Bound states of a waveguide junction with four leads

· · · · · · · ↑
· · · · · · A B
· · · C · D E ·
· ↑ · F G H I J
· K L M N O · ·
← P Q · · R S ·
· · ↓ · · · · ·

The lettered columns are 2, 2, 1, 1, 2, 2 and 2 wide, and the rows, from the top, 2, 1, 1, 1 and 2 high. Each arrow continues its row or column to infinity. With hard walls, bound the eigenvalues λₙ of −∇² below the continuum.

Bounds are rounded outwards (lower ones down, upper ones up). Gaps and binding energies come from the printed numbers.

The leads are 2 wide, so the continuum's edge is π²/4 = 2.467401. Hersch's method gives each shared border its own number p, and adds p∫ψ² over that border to the energy on one side and −p∫ψ² on the other, which changes nothing in total. Each piece then separates into intervals with these Robin coefficients at their ends (∞ at walls), and λ₁ is at least the lowest piece's level. The table gives each interval's two coefficients and its ground state, with rounded constants and coordinates measured within the piece, and adds up the exact levels, each rounded down.

piece | x ends: ground state | y ends: ground state | level ≥
A | (∞, 0.57): sin(1.04x) | (−0.38, ∞): sin(0.414(2−y)) | 1.074 + 0.171 = 1.245
B | (−0.57, ∞): sinh(0.329(2−x)) | (∞, 1.11): sin(1.17y) | −0.108 + 1.359 = 1.251
C | (∞, ∞): sin(πx) | (−2.95, ∞): sinh(2.93(1−y)) | 9.869 − 8.605 = 1.264
D | (∞, −0.05): sin(0.752x) | (−0.76, ∞): sin(0.828(1−y)) | 0.565 + 0.686 = 1.251
E | (0.05, ∞): sin(0.816(2−x)) | (0.23, 0.38): cos(0.759y − 0.29) | 0.665 + 0.575 = 1.240
F | (∞, 0.96): sin(2.02x) | (−1.71, 2.95): sinh(1.68(1−y) + 0.65) | 4.061 − 2.814 = 1.247
G | (−0.96, −0.31): cosh(1.26(1−x) − 0.25) | (0.19, ∞): sin(1.68(1−y)) | −1.580 + 2.833 = 1.253
H | (0.31, 0.89): cos(0.676x − 0.43) | (0.16, 0.76): cos(0.887y − 0.18) | 0.456 + 0.786 = 1.242
I | (−0.89, 2.93): sinh(0.859(2−x) + 0.30) | (∞, −0.23): sin(1.41y) | −0.739 + 1.985 = 1.246
J | (−2.93, ∞): sinh(2.93(2−x)) | (∞, ∞): sin(πy) | −8.585 + 9.869 = 1.284
K | (∞, 0.63): sin(1.05x) | (−0.45, 1.11): sin(0.362(1−y) + 0.32) | 1.112 + 0.131 = 1.243
L | (−0.63, 1.87): sinh(0.562(2−x) + 0.31) | (−0.41, ∞): sin(1.26(1−y)) | −0.317 + 1.575 = 1.258
M | (−1.87, 0.38): cosh(1.92(1−x) + 0.20) | (∞, 1.71): sin(2.23y) | −3.703 + 4.954 = 1.251
N | (−0.38, −0.4): cosh(0.913x − 0.44) | (∞, −0.19): sin(1.44y) | −0.834 + 2.072 = 1.238
O | (0.4, ∞): sin(0.979(2−x)) | (0.58, −0.16): cos(0.535y − 0.83) | 0.959 + 0.286 = 1.245
P | (1.11, −0.08): sin(0.495x + 0.42) | (∞, 0.45): sin(0.997y) | 0.245 + 0.994 = 1.239
Q | (0.08, ∞): sin(0.833(2−x)) | (1.11, 0.41): cos(0.743y − 0.98) | 0.694 + 0.551 = 1.245
R | (∞, 1.13): sin(1.17x) | (∞, −0.58): sinh(0.352y) | 1.367 − 0.124 = 1.243
S | (−1.13, ∞): sinh(1.10(2−x)) | (∞, ∞): sin(πy/2) | −1.217 + 2.467 = 1.250

The leads at B, K, P and Q, with p = −1.11, have π²/4 − 1.11² ≥ 1.235. So λ₁ ≥ 1.235.

Cutting off a lead 1.5 widths down with a Robin wall of coefficient κ leaves a tail that costs at least its threshold minus κ². So λₙ is at least the smaller of that and the cut region's n-th level, which finite elements bound by Lehmann–Goerisch. The same functions, with tails that decay at the rate κ, give upper bounds. Binding is the edge minus the upper bound.

n | κ | lower | upper | binding/edge | gap/binding
1 | 1.053 | 1.35755 | 1.35759 | 45.0% | 0.0036%
2 | 0.8429 | 1.75655 | 1.75665 | 28.8% | 0.014%
3 | 0.6141 | 2.09006 | 2.09016 | 15.3% | 0.027%
4 | 0.2482 | 2.40570 | 2.40575 | 2.50% | 0.081%

Neumann cuts at the arrows' tails leave level 5 at or above 2.470, so exactly four levels lie below the edge. The maps give the trial probabilities in percent (uncertified), with the sign of ψ, or ± where both signs matter.

n = 1, with 6% in the leads:
 ·  ·  ·  ·  · <1 <1
 ·  · <1  · <1 <1  ·
 ·  · <1 <1 <1 <1 <1
14  7 <1 <1 <1  ·  ·
40 33  ·  · <1 <1  ·

n = 2, with under 1% in the leads (rounding makes the sum 97%):
  ·   ·   ·   ·   ·  +4  +1
  ·   ·  <1   ·  +8  +8   ·
  ·   ·  <1  +3 +30  +5  <1
 <1  <1  <1  +3 +23   ·   ·
 <1  <1   ·   · +11  +1   ·

n = 3, with 8% in the leads:
  ·   ·   ·   ·   · +33 +28
  ·   ·  <1   ·  <1 +11   ·
  ·   ·  <1  −1  −3  +2  <1
 <1  <1  <1  −1  −6   ·   ·
 <1  <1   ·   ·  −6  −1   ·

n = 4, with 55% in the leads:
  ·   ·   ·   ·   ·  <1  <1
  ·   ·  <1   ·  <1  <1   ·
  ·   ·  <1  <1  <1  <1  <1
 −7  +1  <1  <1  <1   ·   ·
−13 +24   ·   ·  <1  <1   ·